Moment hierarchy for the mixed-spin (1/2, 3/2) Heisenberg model on a bond-depleted triangular lattice, J = (1, 1, 0.5, 0.2)

Spins 1/2 (A sites) and 3/2 (B sites) sit on an infinite triangular lattice with 2/9 of its bonds removed. Its 2D cell has three sites (A1, A2, B), and A1(1,0) is A1 shifted by (1,0) cells. Each cell's seven bonds form four symmetry classes:
class 1, J₁ = 1: A1–A1(1,0), A2–A2(1,0) (making chains)
class 2, J₂ = 1: A1–A2(0,−1) (making dimers)
class 3, J₃ = 0.5: A1–B(−1,0), A2–B(1,0) (making three-site paths)
class 4, J₄ = 0.2: A1–B, A2–B (making three-site paths)
H = Σ J Sᵢ·Sⱼ counts each bond once, with ħ = 1. Bound the ground-state energy per site, e.

Bounds and proved ranges are rounded outwards (lower ends down, upper ends up). Gaps and percentages come from the printed numbers.

Let c₁, c₂, c₃, c₄ be the means of ⟨S·S⟩ over each class. Then e = (2/3)c₁ + (1/3)c₂ + (1/3)c₃ + (2/15)c₄. Squares give a first bound. Their four-spin terms cancel by S×S = iS, and an unbonded pair is given its extreme S·S.
Let S be A1's spin, and L₁ the sum over A1(1,0), A1(−1,0), L₂ the spin of A2(0,−1), L₃ the spin of B(−1,0) and L₄ the spin of B. For U = −3.74 S − 0.5 L₁ − 0.5 L₂ − 0.48 L₃ − 0.11 L₄ + iS×(L₁ + L₂ + 0.96 L₃ + 0.23 L₄) and V = 1.87 + S·(L₁ + L₂ + 0.96 L₃ + 0.23 L₄),
  0 ≤ U†·U + V² = 13.9876 + 12.96 S·L₁ + 12.96 S·L₂ + 12.5184 S·L₃ + 3.2999 S·L₄ + L₁² + 2L₁·L₂ + 1.92 L₁·L₃ + 0.455 L₁·L₄ + L₂² + 1.92 L₂·L₃ + 0.455 L₂·L₄ + 0.9216 L₃² + 0.4368 L₃·L₄ + 0.051775 L₄².
On average S·L₁ = 2c₁, S·L₂ = c₂, S·L₃ = c₃, S·L₄ = c₄, L₁² ≤ 2, L₁·L₂ ≤ 0.5, L₁·L₃ ≤ 0.75 + c₄, L₁·L₄ ≤ 0.75 + c₃, L₂² = 0.75, L₂·L₃ ≤ 0.75, L₂·L₄ ≤ 0.75, L₃² = 3.75, L₃·L₄ ≤ 2.25 and L₄² = 3.75, so 25.92 c₁ + 12.96 c₂ + 12.9734 c₃ + 5.2199 c₄ ≥ −4149289/160000.
Multiplying by 0.02569 gives e ≥ −0.66623 + R, with the remainder R = 0.00079 c₁ + 0.0004 c₂ + 0.00005 c₃ − 0.00077 c₄ (rounded away from zero). Since c₁ ≥ −3/4, c₂ ≥ −3/4, c₃ ≥ −5/4 and c₄ ≤ 3/4, R ≥ −0.00154. So e ≥ −0.6678.

Any state bounds e from above. These repeat a unit along the given cell vectors, perhaps with commuting or disjoint gates on top, so that interval arithmetic can evaluate them on the infinite lattice.
optimized unit | repeated by | e ≤
six unentangled spins | (2,0) (1,−1) | −0.4 + 10⁻⁶
six spins with 14 commuting gates exp(−iθSᶻSᶻ), one a bond, in local axes | (2,0) (1,−1) | −0.5252
one 12-site cluster | (4,0) (1,−1) | −0.4992
two 12-site clusters joined by eight 3-site gates | (4,0) (0,2) | −0.5392

The matrix ⟨P†Q⟩ over any list of operators is positive semidefinite in every state. A ground state averaged over symmetries keeps its energy, so entries can be equated under translations and 2 point operations, and many vanish or coincide by spin symmetries and time reversal. Optimizing over the remaining entries, or moments, is a semidefinite program, whose dual certificate is verified in interval arithmetic. Lists are centred on A1 and B, with 1 included, and reach is the sum of an operator's sites' distances from the centre, in bonds. For example, with A1, A1(1,0), A2(0,−1) as sites 0 to 2, the matrix's real part, summed over components, includes
P \ Q | S₀ | S₁ | S₂ | iS₀×S₁ | iS₀×S₂
S₀ | 3/4 | c₁ | c₂ | −c₁ | −c₂
S₁ | c₁ | 3/4 | ⟨S₁·S₂⟩ | c₁ | 0
S₂ | c₂ | ⟨S₁·S₂⟩ | 3/4 | 0 | c₂
iS₀×S₁ | −c₁ | c₁ | 0 | 3/8 − (1/2)c₁ | (1/2)⟨S₁·S₂⟩
iS₀×S₂ | −c₂ | 0 | c₂ | (1/2)⟨S₁·S₂⟩ | 3/8 − (1/2)c₂

rung | operators added (how many at each centre) | moments | e ≥ | relative gap to −0.5392 | uncertified c₁, c₂, c₃, c₄ | seconds
1 | Sᵢ to reach 1 (6+5) | 15 | −1.0855 | 101% | −0.750, −0.750, −1.677, 1.677 | <0.1
2 | Sᵢ to reach 3 (33+31) | 111 | −1.0855 | 101% | −0.750, −0.750, −1.677, 1.677 | <0.1
3 | Sᵢ·Sⱼ on bonds to reach 3 (21+18) | 222 | −0.6918 | 28% | −0.391, −0.494, −0.864, 0.159 | <0.1
4 | Sᵢ×Sⱼ on bonds to reach 3 (21+18) | 430 | −0.5700 | 5.7% | −0.244, −0.350, −0.911, 0.100 | 0.1
5 | rank-2 SᵢSⱼ on bonds to reach 3 (21+18) | 430 | −0.5700 | 5.7% | −0.244, −0.350, −0.911, 0.100 | 0.2
6 | products of spins two steps apart to reach 2 (57+42) | 1049 | −0.5629 | 4.4% | −0.241, −0.344, −0.917, 0.137 | 1
7 | three-spin products to reach 2 (40+24) | 1320 | −0.5598 | 3.8% | −0.247, −0.347, −0.932, 0.236 | 1
8 | Sᵢ to reach 4 (54+53); Sᵢ·Sⱼ on bonds to reach 5 (50+48); Sᵢ×Sⱼ on bonds to reach 4 (29+24); rank-2 SᵢSⱼ on bonds to reach 4 (29+24); products of spins two steps apart to reach 3 (99+90); three-spin products to reach 3 (96+72) | 4340 | −0.5555 | 3.0% | −0.253, −0.341, −0.940, 0.302 | 27
Rank 2 is the symmetric traceless part of the tensor product, and pairs two steps apart get all three products. Three-spin products live on connected triples, as Sᵢ(Sⱼ·Sₖ) and Sᵢ·(Sⱼ×Sₖ). The levels of a three-arm star require 2c₁ + c₂ ≥ −1.25, but rungs 1, 2 and 3 have −2.250, −2.250 and −1.276. Rung 4 has −0.838.

Starting from rung 7's −0.5598, each group of operators is either dropped or extended by one shell, and the extensions' gains were used to choose rung 8:
operators | e ≥ if dropped | next reach (how many) | moments | e ≥ if extended
Sᵢ | −0.5671 | 4 (54+53) | 2108 | −0.5589
Sᵢ·Sⱼ on bonds | −0.5602 | 4 (29+24) | 1446 | −0.5598
Sᵢ×Sⱼ on bonds | −0.5658 | 4 (29+24) | 1572 | −0.5596
rank-2 SᵢSⱼ on bonds | −0.5598 | 4 (29+24) | 1698 | −0.5598
products of spins two steps apart | −0.5642 | 3 (99+90) | 2013 | −0.5587
three-spin products | −0.5629 | 3 (96+72) | 1962 | −0.5577
Dropping Sᵢ costs most, 0.0073 or 35% of that rung's gap. Of the extensions that were run, that of three-spin products gains most, 0.0021 or 10% of that rung's gap. Adding Sᵢ·Sⱼ on bonds gained 0.3937 at first, but only 0.0004 of that is lost by dropping them now.

Rung 8 raises the −0.6678 worked out above to −0.5555, with a separate certificate that isn't printed. So −0.5555 ≤ e ≤ −0.5392, which is 0.1392 to 0.1555 below the unentangled state's −0.4. Diagonalizing 12 sites with periods (3,−1) (1,1) gives an uncertified −0.5577, which the lower bound rules out for the infinite lattice. Minimizing and maximizing a mean under rung 7 and e ≤ −0.5392 bounds it too.
symmetry-averaged mean | rung 8, uncertified | best trial state | proved range
c₁ | −0.253 | −0.290 | −0.377 to −0.065
c₂ | −0.341 | −0.317 | −0.503 to −0.186
c₃ | −0.940 | −0.952 | not run
c₄ | 0.302 | 0.579 | −0.387 to 0.701
S·S on A1–A2(−1,−1) (2 steps) | 0.160 | not run | −0.044 to 0.240
S·S on A1–A2(−1,0) (2 steps) | −0.075 | not run | −0.271 to 0.184
S·S on A1–A2(−2,−1) (3 steps) | −0.122 | not run | −0.329 to 0.245
S·S on A1–B(−1,−1) (3 steps) | 0.290 | not run | not run
S·S on A1–B(−2,−1) (4 steps) | −0.211 | not run | not run

At other values of J₄, rung 7 and a state with commuting gates, its repeating unit and angles chosen afresh for each row, give these bounds, beside the rung's uncertified means:
J₄ | e ≥ | e ≤ | relative gap | c₁ | c₂ | c₃ | c₄ | S·S on A1–A2(−1,−1)
−0.4 | −0.8195 | −0.7901 | 3.7% | −0.32 | −0.31 | −0.95 | 0.70 | 0.22
−0.2 | −0.7269 | −0.6994 | 3.9% | −0.32 | −0.31 | −0.96 | 0.69 | 0.22
0 | −0.6371 | −0.6108 | 4.3% | −0.31 | −0.32 | −0.97 | 0.66 | 0.21
0.4 | −0.5947 | −0.5179 | 15% | −0.07 | −0.41 | −0.79 | −0.56 | 0.05
0.6 | −0.6935 | −0.6251 | 11% | 0.04 | −0.37 | −0.72 | −0.89 | −0.02
1 | −0.9681 | −0.8854 | 9.3% | 0.09 | −0.27 | −0.57 | −1.12 | −0.07